Lowest level of a polyomino of 18 squares with free, attractive and repulsive walls

· · A B · · ·
· C D · · · ·
· E F G · · ·
H I J K L M N
· · O P Q · ·
· · · R · · ·

In the union of these 18 unit squares, a particle has the energy ∫|∇ψ|² + ∮αψ², so that ∂ψ/∂n + αψ = 0 on the boundary. Here α = 2 along the left of CE; α = −1.5 along the left of A and the bottom of B; and α = 0 (free, or Neumann) on every other wall. Bound the lowest eigenvalue λ, in the continuum, and decide its sign. Also bound s = ∫ψ² over the walls with α = −1.5, for the normalized ground state.

Bounds are rounded outwards (lower ones down, upper ones up). Gaps and the bounds on s come from the printed numbers.

A constant ψ gives λ ≤ (2×2 − 1.5×2)/18 = 1/18. Along a straight run of squares, the energy per unit probability is at least the lowest level of an interval with the same length and end coefficients.

direction | runs | length | α at the ends | level ≥
along x | AB | 2 | −1.5, 0 | −2.272
along x | CD | 2 | 0, 2 | 0.399
along x | EFG | 3 | 0, 2 | 0.202
along x | HIJKLMN | 7 | 0, 0 | 0
along x | OPQ | 3 | 0, 0 | 0
along x | R | 1 | 0, 0 | 0
along y | ADFJO | 5 | 0, 0 | 0
along y | B | 1 | −1.5, 0 | −2.631
along y | CEI | 3 | 0, 0 | 0
along y | GKPR | 4 | 0, 0 | 0
along y | H, M, N | 1 | 0, 0 | 0
along y | LQ | 2 | 0, 0 | 0

No square's two runs are cheaper than B's, so slicing gives λ ≥ −4.903.

From above, try a piecewise bilinear ψ with these corner values:

 ·  · 15  6  6  ·  ·  ·
 ·  0  5  8 17  ·  ·  ·
 ·  1  1  1  0  ·  ·  ·
 0  0  0  0  0  0  0  0
 0  0  0  0  0  0  0  0
 ·  ·  0  0  0  0  ·  ·
 ·  ·  ·  0  0  ·  ·  ·

Summed over A to R, ∫|∇ψ|² = (294 + 456 + 76 + 204 + 6 + 6 + 4 + 0 + 0 + 0 + 0 + 0 + 0 + 0 + 0 + 0 + 0 + 0)/6 = 523/3 and ∫ψ² = (2712 + 3288 + 142 + 606 + 12 + 12 + 4 + 0 + 0 + 0 + 0 + 0 + 0 + 0 + 0 + 0 + 0 + 0)/36 = 1694/9. The integral of ψ² is 814/3 where α = −1.5 and 2/3 where α = 2. So λ ≤ −1041/847 ≤ −1.229.

Hersch's method gives each shared edge its own number p, and adds p∫ψ² over that edge to the energy on one side and −p∫ψ² on the other, which changes nothing in total. Each square then separates into intervals with these Robin coefficients at their ends (α at walls), and λ is at least the lowest square's level. The table gives each interval's two coefficients and its ground state, with rounded constants and coordinates measured within the square, and adds up the exact levels, each rounded down.

square | x ends: ground state | y ends: ground state | level ≥
A | (−1.5, −0.8): cosh(1.76(1−x) − 0.49) | (1.7, 0): cos(1.03(1−y)) | −3.092 + 1.055 = −2.037
B | (0.8, 0): cos(0.791(1−x)) | (−1.5, 0): cosh(1.62(1−y)) | 0.625 − 2.631 = −2.006
C | (2, −1.7): sinh(1.69x + 1.2) | (1.5, 0): cos(0.988(1−y)) | −2.858 + 0.976 = −1.882
D | (1.7, 0): cos(1.03(1−x)) | (1.9, −1.7): sinh(1.69y + 1.4) | 1.055 − 2.868 = −1.813
E | (2, −0.5): sin(0.575x + 0.28) | (1.5, −1.5): exp(1.5y) | 0.330 − 2.250 = −1.920
F | (0.5, 1.6): cos(1.27x − 0.37) | (1.5, −1.9): cosh(1.91y + 1.1) | 1.620 − 3.649 = −2.029
G | (−1.6, 0): cosh(1.71(1−x)) | (1.6, 0): cos(1.01(1−y)) | −2.920 + 1.016 = −1.904
H | (0, −1.2): cosh(1.37x) | (0, 0): 1 | −1.869
I | (1.2, −0.1): cos(0.841x − 0.96) | (0, −1.5): cosh(1.62y) | 0.707 − 2.631 = −1.924
J | (0.1, 0.2): cos(0.539x − 0.18) | (1.4, −1.5): cosh(1.51y + 1.7) | 0.290 − 2.267 = −1.977
K | (−0.2, 1.6): sin(0.851(1−x) + 0.49) | (1.3, −1.6): cosh(1.61y + 1.1) | 0.724 − 2.605 = −1.881
L | (−1.6, 1.4): cosh(1.61(1−x) + 1.3) | (1, 0): cos(0.860(1−y)) | −2.589 + 0.740 = −1.849
M | (−1.4, 1.2): cosh(1.41(1−x) + 1.3) | (0, 0): 1 | −1.999
N | (−1.2, 0): cosh(1.37(1−x)) | (0, 0): 1 | −1.869
O | (0, 0.5): cos(0.653x) | (0, −1.4): cosh(1.54y) | 0.426 − 2.360 = −1.934
P | (−0.5, 0.4): cosh(0.557(1−x) + 0.90) | (1.2, −1.3): cosh(1.31y + 1.6) | −0.311 − 1.712 = −2.023
Q | (−0.4, 0): cosh(0.678(1−x)) | (0, −1): cosh(1.20y) | −0.460 − 1.440 = −1.900
R | (0, 0): 1 | (0, −1.2): cosh(1.37y) | −1.869

Hence λ ≥ −2.037, set by A. Subdividing tightens this. Each row below uses the optimal p on its grid for the lower bound, and Rayleigh–Ritz with piecewise biquadratic functions for the upper one. The best trial state's kinetic energy is 1.64. Graded parts grow as 1:3:5:… from both ends.

parts per side | numbers p | functions | lower | upper | gap/kinetic energy | time
1 | 22 | 101 | −2.009 | −1.741 | 16% | 7 ms
2 equal | 116 | 345 | −1.907 | −1.788 | 7.3% | 20 ms
4 graded | 520 | 1265 | −1.841 | −1.807 | 2.1% | 40 ms
8 graded | 2192 | 4833 | −1.8194 | −1.8104 | 0.55% | 0.2 s
16 graded | 8992 | 18881 | −1.8134 | −1.8110 | 0.15% | 0.9 s

The attraction pulls λ below zero, which the bilinear trial state is the first to prove.

If α = −1.5 is changed to β, the old ground state shows that the new level is at most −1.8110 + (β + 1.5)s.

β | lower | upper | hence
−2.25 | −4.0773 | −4.0704 | s ≤ 3.03
−1.65 | −2.1806 | −2.1759 | s ≤ 2.47
−1.35 | −1.4869 | −1.4834 | s ≥ 2.16
−0.75 | −0.4890 | −0.4873 | s ≥ 1.76

The best biquadratic trial state has s = 2.31, with 62.6% along the bottom of B and 37.4% along the left of A.